A ±J spin glass on the square lattice, repeating every 16 sites

The infinite square lattice consists of the integer points (x, y), with metric R² = x² + y². Spins σ = ±1 have H = −Σ J σσ′, with bonds on the pairs at R² = 1. The couplings have periods (4,0) and (0,4). Counting x from 0 along each row, the rows y = 0 to 3 of a cell are abcd, efgh, ijkl, mnop. Two letters name a bond, which may cross into the next cell. Unless listed, J = 1.

Sample 1: J = −1 on ae, bf, co, fg, gh, hl, ko, mp.
Sample 2: J = −1 on ab, ae, bc, dp, fj, hl, il, im, jk, mn, no, op.
Sample 3: J = −1 on ab, cg, ei, fj, hl, op.
Sample 4: J = −1 on am, bc, cd, ei, il, jn, op.

Bound each sample's ground-state energy per cell, E₀, over all configurations of the infinite lattice.

Per cell, E = −S + 2W, where S is the sum of the strengths |J|, and W is that sum over the broken (positive) terms. A loop with a negative product of J is frustrated: it must break a bond. If such loops are weighted so that those through each term add to at most its strength, their total weight is at most W. Those tried here repeat no letter, and loops must close in the infinite lattice.

Sample 1 has S = 32. Its shortest candidates have 4 terms (adhe, adpm, bcon, cdhg, cdpo, ehli, fgkj, ilpm, jkon, klpo), and the best weights give W ≥ 6.
The certificate puts weight 1 on adpm, bcon, cdhg, ehli, fgkj, klpo. So E₀ ≥ −32 + 2·6 = −20.
Setting σ = +1 only on e, f, h breaks co, dh, ei, fj, ko, mp, so W = 6 and E₀ = −20. A ground state can break terms with spare strength only at zero density, and here these are ab, ae, bf, ef, ij, im, jn, mn.

Sample 2 has S = 32. Its shortest candidates have 4 terms (adhe, adpm, bcgf, efji, ghlk, klpo), and the best weights give W ≥ 4.
The certificate puts weight 1 on adpm, bcgf, efji, ghlk. So E₀ ≥ −32 + 2·4 = −24.
Setting σ = −1 only on b, e, f, i, j, l, n, p, and reversing all spins with each step of (4,0), breaks ad, fg, fj, kl, so W = 4 and E₀ = −24. Strength is spare on ab, ae, bn, cd, co, dh, eh, il, im, jk, jn, ko, lp, mn, no, op.

Sample 3 has S = 32. Its shortest candidates have 4 terms (abfe, abnm, bcgf, cdhg, cdpo, fgkj, ghlk, klpo), and the best weights give W ≥ 4.
The certificate puts weight 1 on abnm, bcgf, cdpo, ghlk. So E₀ ≥ −32 + 2·4 = −24.
Setting σ = −1 only on a, b, c, d, e, f, g, h, and reversing all spins with each step of (0,4), breaks ab, cg, gk, op, so W = 4 and E₀ = −24. Strength is spare on ad, ae, dh, ef, eh, ei, fj, ij, il, im, jk, jn, ko, lp, mp, no.

Sample 4 has S = 32. Its shortest candidates have 4 terms (abnm, adpm, bcgf, bcon, cdhg, efji, ijnm, ilpm, jkon, klpo), and the best weights give W ≥ 5.
The certificate puts weight 1 on adpm, bcon, cdhg, efji, klpo. So E₀ ≥ −32 + 2·5 = −22.
Setting σ = +1 only on c, i, m, n, o breaks bn, cg, ij, ko, mp, so W = 5 and E₀ = −22. Strength is spare on ab, ae, bf, eh, fg, gk, hl, il, im, jk, jn, mn.

All this took 0.2 s, with the cell's loops already listed.